Lowest level of a polyomino of 17 squares with attractive walls

A B C D ·
E F G · ·
H I J K L
M N O P Q

In the union of these 17 unit squares, a particle has the energy ∫|∇ψ|² + ∮αψ², so that ∂ψ/∂n + αψ = 0 on the boundary. Here α = −1.5 on every wall. Bound the lowest eigenvalue λ, in the continuum. How does λ respond to a change of one wall?

Bounds are rounded outwards (lower ones down, upper ones up). Gaps come from the printed bounds.

A constant ψ gives λ ≤ (−1.5×20)/17 = −30/17. Along a straight run of squares, the energy per unit probability is at least the lowest level of an interval with the same length and end coefficients.

direction | runs | length | α at the ends | level ≥
along x | ABCD | 4 | −1.5, −1.5 | −2.272
along x | EFG | 3 | −1.5, −1.5 | −2.344
along x | HIJKL, MNOPQ | 5 | −1.5, −1.5 | −2.255
along y | AEHM, BFIN, CGJO | 4 | −1.5, −1.5 | −2.272
along y | D | 1 | −1.5, −1.5 | −3.922
along y | KP, LQ | 2 | −1.5, −1.5 | −2.631

No square's two runs are cheaper than D's, so slicing gives λ ≥ −6.194.

From above, try a piecewise bilinear ψ with these corner values:

 0  0  1  4 17  ·
 0  0  0  2 17  ·
 0  0  0  0  0  0
 0  0  0  0  0  0
 0  0  0  0  0  0

Summed over A to Q, ∫|∇ψ|² = (0 + 4 + 52 + 1186 + 0 + 0 + 16 + 0 + 0 + 0 + 0 + 0 + 0 + 0 + 0 + 0 + 0)/6 = 629/3 and ∫ψ² = (0 + 4 + 136 + 4192 + 0 + 0 + 16 + 0 + 0 + 0 + 0 + 0 + 0 + 0 + 0 + 0 + 0)/36 = 1087/9. The integral of ψ² is 531 where α = −1.5. So λ ≤ −10563/2174 ≤ −4.858.

Hersch's method gives each shared edge its own number p, and adds p∫ψ² over that edge to the energy on one side and −p∫ψ² on the other, which changes nothing in total. Each square then separates into intervals with these Robin coefficients at their ends (α at walls), and λ is at least the lowest square's level. The table gives each interval's two coefficients and its ground state, with rounded constants and coordinates measured within the square, and adds up the exact levels, each rounded down.

square | x ends: ground state | y ends: ground state | level ≥
A | (−1.5, −1.4): cosh(1.94(1−x) − 0.91) | (1.5, −1.5): exp(1.5y) | −3.763 − 2.250 = −6.013
B | (1.4, −1.9): cosh(1.91x + 0.93) | (1.5, −1.5): exp(1.5y) | −3.660 − 2.250 = −5.910
C | (1.9, −1.9): exp(1.9x) | (1.9, −1.5): sinh(1.48y + 1.0) | −3.610 − 2.194 = −5.804
D | (1.9, −1.5): sinh(1.48x + 1.0) | (−1.5, −1.5): cosh(1.98y − 0.99) | −2.194 − 3.922 = −6.116
E | (−1.5, −1.4): cosh(1.94(1−x) − 0.91) | (1.5, −1.5): exp(1.5y) | −3.763 − 2.250 = −6.013
F | (1.4, −1.9): cosh(1.91x + 0.93) | (1.7, −1.5): sinh(1.49y + 1.4) | −3.660 − 2.221 = −5.881
G | (1.9, −1.5): sinh(1.48x + 1.0) | (2.9, −1.9): sinh(1.88y + 0.77) | −2.194 − 3.540 = −5.734
H | (−1.5, −1.3): cosh(1.90(1−x) − 0.84) | (0.8, −1.5): cosh(1.54y + 0.57) | −3.620 − 2.385 = −6.005
I | (1.3, −1.8): cosh(1.82x + 0.90) | (2.4, −1.7): sinh(1.68y + 0.87) | −3.298 − 2.820 = −6.118
J | (1.8, 1.9): cos(1.67x − 0.82) | (2.4, −2.9): cosh(2.90y + 1.2) | 2.794 − 8.420 = −5.626
K | (−1.9, 1.3): cosh(1.92(1−x) + 0.83) | (2.4, −1.5): sinh(1.46y + 0.71) | −3.671 − 2.136 = −5.807
L | (−1.3, −1.5): cosh(1.90x − 0.84) | (0.8, −1.5): cosh(1.54y + 0.57) | −3.620 − 2.385 = −6.005
M | (−1.5, −0.6): cosh(1.72(1−x) − 0.37) | (−1.5, −0.8): cosh(1.76(1−y) − 0.49) | −2.945 − 3.092 = −6.037
N | (0.6, −0.1): cos(0.613x − 0.77) | (−1.5, −2.4): cosh(2.52y − 0.68) | 0.375 − 6.372 = −5.997
O | (0.1, 0.2): cos(0.539x − 0.18) | (−1.5, −2.4): cosh(2.52y − 0.68) | 0.290 − 6.372 = −6.082
P | (−0.2, 0.7): cos(0.555x + 0.35) | (−1.5, −2.4): cosh(2.52y − 0.68) | 0.307 − 6.372 = −6.065
Q | (−0.7, −1.5): cosh(1.74x − 0.43) | (−1.5, −0.8): cosh(1.76(1−y) − 0.49) | −3.015 − 3.092 = −6.107

Hence λ ≥ −6.118, set by I. Subdividing tightens this. Each row below uses the optimal p on its grid for the lower bound, and Rayleigh–Ritz with piecewise biquadratic functions for the upper one. Graded parts grow as 1:3:5:… from both ends.

parts per side | numbers p | functions | lower | upper | gap/(−upper) | time
1 | 24 | 89 | −6.105 | −6.039 | 1.1% | 10 ms
2 equal | 116 | 313 | −6.082 | −6.061 | 0.35% | 20 ms
4 graded | 504 | 1169 | −6.0712 | −6.0660 | 0.086% | 60 ms
8 graded | 2096 | 4513 | −6.0683 | −6.0669 | 0.023% | 0.2 s
16 graded | 8544 | 17729 | −6.06740 | −6.06707 | 0.0054% | 1.0 s

With a single wall changed, the same two methods give these enclosures of λ, for seven of the eight walls.

wall | α | lower | upper
right of LQ | −1.5 → 0 | −6.068 | −6.067
bottom of D | −1.5 → 0 | −4.877 | −4.876
top of ABCD | −1.5 → 0 | −4.877 | −4.876
left of AEHM | −1.5 → 0 | −6.068 | −6.067
right of D | −1.5 → 0 | −4.877 | −4.876
bottom of MNOPQ | −1.5 → 0 | −6.068 | −6.067
top of KL | −1.5 → 0 | −6.068 | −6.067